Checking a proposed bound for a cluster–Ising model on a triangle with a tail

Each site has a spin ½ with Pauli matrices X, Y, Z, and a string is a product of these. A bound on the lowest eigenvalue E₀ is claimed by adding the numbered lines. Is the proof sound, and is the claim true?
  (a) H = −2X₁Z₂Z₃ − 2Z₁X₂Z₃ − 2Z₁Z₂X₃Z₄ − 2Z₃X₄ + Z₁Z₂ + Z₁Z₃ + Z₂Z₃ + Z₃Z₄
    (1) Z₁Z₂ + Z₁Z₃ + Z₂Z₃ ≥ −1, as the strings commute, and their product keeps the three terms from all being negative
    (2) −2Z₁X₂Z₃ ≥ −2
    (3) −2X₁Z₂Z₃ ≥ −2
    (4) −Z₃X₄ ≥ −1
    (5) −2Z₁Z₂X₃Z₄ + Z₃Z₄ ≥ −√5, as these anticommute
    Claim: E₀ ≥ −6 − √5
  (b) H = −X₁Z₂Z₃ − Z₁X₂Z₃ − 2Z₁Z₂X₃Z₄ − 2Z₃X₄ + 4Z₁Z₂ + Z₁Z₃ + Z₂Z₃ + 4Z₃Z₄
    (1) 4Z₁Z₂ + Z₁Z₃ + Z₂Z₃ ≥ −4, as one term is frustrated
    (2) −Z₁X₂Z₃ ≥ −1
    (3) −X₁Z₂Z₃ ≥ −1
    (4) −2Z₃X₄ ≥ −2
    (5) −2Z₁Z₂X₃Z₄ + 4Z₃Z₄ ≥ −4, as when one string is ±1 the rest have mean 0
    Claim: E₀ ≥ −12
  (c) H = −2X₁Z₂Z₃ − 2Z₁X₂Z₃ − 2Z₁Z₂X₃Z₄ − 2Z₃X₄ − Z₁Z₂ − Z₁Z₃ − Z₂Z₃ − Z₃Z₄
    (1) −Z₁Z₂ − 2Z₁X₂Z₃ − 2X₁Z₂Z₃ ≥ −3, as these anticommute
    (2) −Z₁Z₃ ≥ −1
    (3) −Z₂Z₃ − 2Z₁Z₂X₃Z₄ ≥ −√5, as these anticommute
    (4) −2Z₃X₄ − Z₃Z₄ ≥ −√5, as these anticommute
    Claim: E₀ ≥ −4 − 2√5

Proved bounds are rounded outwards (lower ones down, upper ones up). Percentages come from the rounded numbers as printed.

(a) Line by line:
(1) (Z₁Z₂)(Z₁Z₃) = Z₂Z₃, so when the first two terms are negative the third is positive. The cheapest term to give up leaves −1.
(2) (−2Z₁X₂Z₃)² = 4, so the minimum is −2.
(3) (−2X₁Z₂Z₃)² = 4, so the minimum is −2.
(4) (−Z₃X₄)² = 1, so the minimum is −1.
(5) (−2Z₁Z₂X₃Z₄ + Z₃Z₄)² = 5, so the minimum is −√5.
The left sides add up to H − (−Z₃X₄), not to H. With the missing term bounded by its size, the argument proves only E₀ ≥ −1 − 2 − 2 − 1 − √5 − 1 = −7 − √5 ≥ −9.2361, against the claimed −6 − √5 ≈ −8.2361.

For an upper bound, start from the state with Z₁X₂Z₃ = X₁Z₂Z₃ = Z₃X₄ = Z₁Z₂X₃Z₄ = 1. With c = cos θ and s = sin θ, U = exp(iθG/2) has U†PU = cP + i·sPG if P anticommutes with G. Apply U in turn for
  G = Y₄, c₁ = 24/25, s₁ = −7/25
  G = Y₁Z₂, c₂ = 24/25, s₂ = −7/25
  G = Y₁Z₃, c₃ = 40/41, s₃ = −9/41
Only products of the fixed strings have nonzero means in the starting state, so ⟨X₁Z₂Z₃⟩ = c₂c₃ = 192/205, ⟨Z₁X₂Z₃⟩ = c₃ = 40/41, ⟨Z₁Z₂X₃Z₄⟩ = c₁c₂ = 576/625, ⟨Z₃X₄⟩ = c₁ = 24/25, ⟨Z₁Z₂⟩ = c₂s₃ = −216/1025, ⟨Z₁Z₃⟩ = s₂c₃ = −56/205, ⟨Z₂Z₃⟩ = 0, ⟨Z₃Z₄⟩ = s₁ = −7/25. This gives ⟨H⟩ = −2·(192/205) − 2·(40/41) − 2·(576/625) − 2·(24/25) − 216/1025 − 56/205 − 7/25 ≤ −8.3514. That is below the claimed bound, so the claim is false.

Hence −9.2361 ≤ E₀ ≤ −8.3514, a gap of 11% of the trial energy's depth below the spectrum's mean (at 0). Numerically (uncertified) E₀ ≈ −8.4188, so the lower bound has 92% of the slack.

(b) Line by line:
(1) (Z₁Z₂)(Z₁Z₃) = Z₂Z₃, so when the first two terms are negative the third is positive. The cheapest term to give up leaves −4.
(2) (−Z₁X₂Z₃)² = 1, so the minimum is −1.
(3) (−X₁Z₂Z₃)² = 1, so the minimum is −1.
(4) (−2Z₃X₄)² = 4, so the minimum is −2.
(5) (−2Z₁Z₂X₃Z₄ + 4Z₃Z₄)² = 20, so the minimum is −2√5, not −4. It is reached where no one string is ±1.
The left sides add up to H. With line (5) corrected, the argument proves only E₀ ≥ −4 − 1 − 1 − 2 − 2√5 = −8 − 2√5 ≥ −12.4722, against the claimed −12.

For an upper bound, start from the uniform mixture with Z₁Z₂ = −1, Z₃X₄ = Z₁Z₂X₃Z₄ = 1. Apply U in turn for
  G = Y₄, c₁ = 21/29, s₁ = −20/29
  G = Y₁Z₃, c₂ = 24/25, s₂ = 7/25
  G = Y₂Z₃, c₃ = 24/25, s₃ = 7/25
Then ⟨X₁Z₂Z₃⟩ = s₂c₃ = 168/625, ⟨Z₁X₂Z₃⟩ = c₂s₃ = 168/625, ⟨Z₁Z₂X₃Z₄⟩ = ⟨Z₃X₄⟩ = c₁ = 21/29, ⟨Z₁Z₂⟩ = −c₂c₃ = −576/625, ⟨Z₁Z₃⟩ = ⟨Z₂Z₃⟩ = 0, ⟨Z₃Z₄⟩ = s₁ = −20/29. This gives ⟨H⟩ = −168/625 − 168/625 − 2·(21/29) − 2·(21/29) + 4·(−576/625) + 4·(−20/29) ≤ −9.8791. That does not contradict the claim.

On any set of mutually anticommuting strings P, Σ⟨P⟩² ≤ 1, because the operator Σ⟨P⟩P has the mean Σ⟨P⟩² and squares to that same number. These inequalities can be added with weights. The weighted sets
  2 × {Z₁X₂Z₃, Z₁Z₂}
  2 × {X₁Z₂Z₃, Z₁Z₂}
  1 × {Z₁Z₂X₃Z₄, Z₁Z₃}
  1 × {Z₁Z₂X₃Z₄, Z₂Z₃}
  3 × {Z₃X₄, Z₃Z₄}
  1 × {Z₁Z₂X₃Z₄, Z₃Z₄}
add up to 2⟨X₁Z₂Z₃⟩² + 2⟨Z₁X₂Z₃⟩² + 3⟨Z₁Z₂X₃Z₄⟩² + 3⟨Z₃X₄⟩² + 4⟨Z₁Z₂⟩² + ⟨Z₁Z₃⟩² + ⟨Z₂Z₃⟩² + 4⟨Z₃Z₄⟩² ≤ 10. By Cauchy–Schwarz, with each squared coupling divided by its coefficient in that sum,
  ⟨H⟩² ≤ 10·(1/2 + 1/2 + 4/3 + 4/3 + 16/4 + 1 + 1 + 16/4) = 410/3,
so E₀ ≥ −11.6905. The claim is true, though its proof was not sound.

Hence −11.6905 ≤ E₀ ≤ −9.8791, a gap of 18% of the trial energy's depth below the spectrum's mean (at 0). Numerically E₀ ≈ −10.1493, so the lower bound has 85% of the slack.

(c) Line by line:
(1) Z₁X₂Z₃ and X₁Z₂Z₃ commute, and leave the cross term 2(−2Z₁X₂Z₃)(−2X₁Z₂Z₃) = 8Y₁Y₂. The square is 9 + 8Y₁Y₂, so the minimum is −√17, not −3.
(2) (−Z₁Z₃)² = 1, so the minimum is −1.
(3) (−Z₂Z₃ − 2Z₁Z₂X₃Z₄)² = 5, so the minimum is −√5.
(4) (−2Z₃X₄ − Z₃Z₄)² = 5, so the minimum is −√5.
The left sides add up to H. With line (1) corrected, the argument proves only E₀ ≥ −√17 − 1 − √5 − √5 = −1 − 2√5 − √17 ≥ −9.5953, against the claimed −4 − 2√5 ≈ −8.4721.

For an upper bound, start from the state with Z₁X₂Z₃ = X₁Z₂Z₃ = Z₃X₄ = Z₁Z₂X₃Z₄ = 1. Apply U in turn for
  G = Y₄, c₁ = 24/25, s₁ = 7/25
  G = Y₁Z₂, c₂ = 24/25, s₂ = 7/25
  G = Z₁Y₂, c₃ = 24/25, s₃ = 7/25
  G = Y₁Z₃, c₄ = 24/25, s₄ = 7/25
Then ⟨X₁Z₂Z₃⟩ = c₂c₄ − s₂s₃s₄ = 14057/15625, ⟨Z₁X₂Z₃⟩ = c₃c₄ = 576/625, ⟨Z₁Z₂X₃Z₄⟩ = c₁c₂c₃ = 13824/15625, ⟨Z₃X₄⟩ = c₁ = 24/25, ⟨Z₁Z₂⟩ = s₂s₃c₄ + c₂s₄ = 5376/15625, ⟨Z₁Z₃⟩ = s₂c₄ + c₂s₃s₄ = 5376/15625, ⟨Z₂Z₃⟩ = s₃ = 7/25, ⟨Z₃Z₄⟩ = s₁ = 7/25. This gives ⟨H⟩ = −2·(14057/15625) − 2·(576/625) − 2·(13824/15625) − 2·(24/25) − 5376/15625 − 5376/15625 − 7/25 − 7/25 ≤ −8.5800. That is below the claimed bound, so the claim is false.

Hence −9.5953 ≤ E₀ ≤ −8.5800, a gap of 12% of the trial energy's depth below the spectrum's mean (at 0). Numerically E₀ ≈ −8.5985, so the lower bound has 98% of the slack.